Ising trimerized chain, with J₁, J₂, J₃ and h

Each cell of an infinite trimerized chain has spins a, b and c, each ±1. A prime marks a spin of the previous cell. The energy is the sum over cells of w = J₁(ab + bc) + J₂ac′ + J₃abc − h(a + b + c). Bound the least energy per cell, E₀, over all sequences, for (J₁, J₂, J₃, h) = (3, 3, 1, 1), (2, 6, −7, 6) and (1, 3, 2, 5).

A sequence is a walk v → v′ on 8 states, the last cell, and w(x) is the cost of appending x. For any function u, u(v′) − u(v) telescopes, so E₀ ≥ min [w + u(v′) − u(v)] over all steps. Any cycle's mean cost is an upper bound, and the best u reaches the minimum mean cycle.

For (3, 3, 1, 1), no step is cheaper than appending +−+ to ++−, so E₀ ≥ −6 − 3 − 1 − 1 = −11. Let fₖ(v) = min [w + fₖ₋₁(v′)], with f₀ = 0, be the least cost of k steps from v.

v | w(+++) | w(++−) | w(+−+) | w(+−−) | w(−++) | w(−+−) | w(−−+) | w(−−−) | f₁ | f₂ | f₃ | f₄
+++ | 7 | 1 | −5 | 5 | −5 | −7 | −1 | 5 | −7 | −18 | −25 | −36
++− | 1 | −5 | −11 | −1 | 1 | −1 | 5 | 11 | −11 | −18 | −29 | −36
+−+ | 7 | 1 | −5 | 5 | −5 | −7 | −1 | 5 | −7 | −18 | −25 | −36
+−− | 1 | −5 | −11 | −1 | 1 | −1 | 5 | 11 | −11 | −18 | −29 | −36
−++ | 7 | 1 | −5 | 5 | −5 | −7 | −1 | 5 | −7 | −18 | −25 | −36
−+− | 1 | −5 | −11 | −1 | 1 | −1 | 5 | 11 | −11 | −18 | −29 | −36
−−+ | 7 | 1 | −5 | 5 | −5 | −7 | −1 | 5 | −7 | −18 | −25 | −36
−−− | 1 | −5 | −11 | −1 | 1 | −1 | 5 | 11 | −11 | −18 | −29 | −36

Cutting the walk into free pieces of k steps gives E₀ ≥ min fₖ/k = −11, −9, −29/3, −9. Karp's algorithm finds the cycle (+−+ −+−), which gives E₀ ≤ −9, leaving gaps of 10%, 0, 3.3%, 0. Gaps are relative to the full range of the energy per cell, from the minimum to the maximum mean cycle, 20. Take u = min [fₖ + 9k] over k = 0 to 4. Then no excess Δ = w + u(v′) − u(v) + 9 is negative:

v | u | Δ(+++) | Δ(++−) | Δ(+−+) | Δ(+−−) | Δ(−++) | Δ(−+−) | Δ(−−+) | Δ(−−−)
+++ | 0 | 16 | 8 | 4 | 12 | 4 | 0 | 8 | 12
++− | −2 | 12 | 4 | 0 | 8 | 12 | 8 | 16 | 20
+−+ | 0 | 16 | 8 | 4 | 12 | 4 | 0 | 8 | 12
+−− | −2 | 12 | 4 | 0 | 8 | 12 | 8 | 16 | 20
−++ | 0 | 16 | 8 | 4 | 12 | 4 | 0 | 8 | 12
−+− | −2 | 12 | 4 | 0 | 8 | 12 | 8 | 16 | 20
−−+ | 0 | 16 | 8 | 4 | 12 | 4 | 0 | 8 | 12
−−− | −2 | 12 | 4 | 0 | 8 | 12 | 8 | 16 | 20

Δ vanishes along −+− → +−+ → −+−, which repeats (+−+ −+−), so E₀ = −2J₁ − J₂ = −9. No other cycle ties. A cheapest fault, …(+−+ −+−) ++− +−+ −+− (+−+ −+−)…, pays 4 on −+− → ++−. Now vary h ≥ 0 alone. As E₀ is concave, certificates at the crossings and limits (not shown) prove the whole table.

a ground state | E₀ | range
(+−+ −+−) | −9 | 0 ≤ h ≤ 5
(++−) | −4 − h | 5 ≤ h ≤ 7
(+++) | 10 − 3h | h ≥ 7

For (2, 6, −7, 6), no step is cheaper than appending +++ to ++−, so E₀ ≥ 4 − 6 − 7 − 18 = −27.

v | w(+++) | w(++−) | w(+−+) | w(+−−) | w(−++) | w(−+−) | w(−−+) | w(−−−) | f₁ | f₂ | f₃ | f₄
+++ | −15 | 7 | 3 | 5 | −5 | −11 | −7 | 23 | −15 | −38 | −53 | −76
++− | −27 | −5 | −9 | −7 | 7 | 1 | 5 | 35 | −27 | −42 | −65 | −80
+−+ | −15 | 7 | 3 | 5 | −5 | −11 | −7 | 23 | −15 | −38 | −53 | −76
+−− | −27 | −5 | −9 | −7 | 7 | 1 | 5 | 35 | −27 | −42 | −65 | −80
−++ | −15 | 7 | 3 | 5 | −5 | −11 | −7 | 23 | −15 | −38 | −53 | −76
−+− | −27 | −5 | −9 | −7 | 7 | 1 | 5 | 35 | −27 | −42 | −65 | −80
−−+ | −15 | 7 | 3 | 5 | −5 | −11 | −7 | 23 | −15 | −38 | −53 | −76
−−− | −27 | −5 | −9 | −7 | 7 | 1 | 5 | 35 | −27 | −42 | −65 | −80

So E₀ ≥ min fₖ/k = −27, −21, −65/3, −20. Karp's algorithm finds the cycle (+++ −+−), which gives E₀ ≤ −19, leaving gaps of 15%, 3.7%, 4.9%, 1.9%. Gaps are relative to the full range, 54. Take u = min [fₖ + 19k] over k = 0 to 4. Then no excess Δ = w + u(v′) − u(v) + 19 is negative:

v | u | Δ(+++) | Δ(++−) | Δ(+−+) | Δ(+−−) | Δ(−++) | Δ(−+−) | Δ(−−+) | Δ(−−−)
+++ | 0 | 4 | 18 | 22 | 16 | 14 | 0 | 12 | 34
++− | −8 | 0 | 14 | 18 | 12 | 34 | 20 | 32 | 54
+−+ | 0 | 4 | 18 | 22 | 16 | 14 | 0 | 12 | 34
+−− | −8 | 0 | 14 | 18 | 12 | 34 | 20 | 32 | 54
−++ | 0 | 4 | 18 | 22 | 16 | 14 | 0 | 12 | 34
−+− | −8 | 0 | 14 | 18 | 12 | 34 | 20 | 32 | 54
−−+ | 0 | 4 | 18 | 22 | 16 | 14 | 0 | 12 | 34
−−− | −8 | 0 | 14 | 18 | 12 | 34 | 20 | 32 | 54

Δ vanishes along −+− → +++ → −+−, which repeats (+++ −+−), so E₀ = J₃ − J₂ − h = −19. No other cycle ties. A cheapest fault, …(+++ −+−) +++ +++ −+− (+++ −+−)…, pays 4 on +++ → +++. Now vary h ≥ 0 alone.

a ground state | E₀ | range
(+++ −+−) | −13 − h | 0 ≤ h ≤ 8
(+++) | 3 − 3h | h ≥ 8

For (1, 3, 2, 5), no step is cheaper than appending +++ to ++−, so E₀ ≥ 2 − 3 + 2 − 15 = −14.

v | w(+++) | w(++−) | w(+−+) | w(+−−) | w(−++) | w(−+−) | w(−−+) | w(−−−) | f₁ | f₂ | f₃ | f₄
+++ | −8 | −4 | −6 | 10 | −10 | 2 | 4 | 12 | −10 | −20 | −30 | −40
++− | −14 | −10 | −12 | 4 | −4 | 8 | 10 | 18 | −14 | −24 | −34 | −44
+−+ | −8 | −4 | −6 | 10 | −10 | 2 | 4 | 12 | −10 | −20 | −30 | −40
+−− | −14 | −10 | −12 | 4 | −4 | 8 | 10 | 18 | −14 | −24 | −34 | −44
−++ | −8 | −4 | −6 | 10 | −10 | 2 | 4 | 12 | −10 | −20 | −30 | −40
−+− | −14 | −10 | −12 | 4 | −4 | 8 | 10 | 18 | −14 | −24 | −34 | −44
−−+ | −8 | −4 | −6 | 10 | −10 | 2 | 4 | 12 | −10 | −20 | −30 | −40
−−− | −14 | −10 | −12 | 4 | −4 | 8 | 10 | 18 | −14 | −24 | −34 | −44

So E₀ ≥ min fₖ/k = −14, −12, −34/3, −11. Karp's algorithm finds the cycle (++−), which gives E₀ ≤ −10, leaving gaps of 14%, 7.1%, 4.8%, 3.6%. Gaps are relative to the full range, 28. Take u = min [fₖ + 10k] over k = 0 to 4. Then no excess Δ = w + u(v′) − u(v) + 10 is negative:

v | u | Δ(+++) | Δ(++−) | Δ(+−+) | Δ(+−−) | Δ(−++) | Δ(−+−) | Δ(−−+) | Δ(−−−)
+++ | 0 | 2 | 2 | 4 | 16 | 0 | 8 | 14 | 18
++− | −4 | 0 | 0 | 2 | 14 | 10 | 18 | 24 | 28
+−+ | 0 | 2 | 2 | 4 | 16 | 0 | 8 | 14 | 18
+−− | −4 | 0 | 0 | 2 | 14 | 10 | 18 | 24 | 28
−++ | 0 | 2 | 2 | 4 | 16 | 0 | 8 | 14 | 18
−+− | −4 | 0 | 0 | 2 | 14 | 10 | 18 | 24 | 28
−−+ | 0 | 2 | 2 | 4 | 16 | 0 | 8 | 14 | 18
−−− | −4 | 0 | 0 | 2 | 14 | 10 | 18 | 24 | 28

Δ vanishes along ++− → ++−, which repeats (++−), so E₀ = −J₂ − J₃ − h = −10. The only other such cycle, (−++), shares no state with it, so there is no residual entropy. Now vary h ≥ 0 alone.

a ground state | E₀ | range
(++−) | −5 − h | 0 ≤ h ≤ 6
(+++) | 7 − 3h | h ≥ 6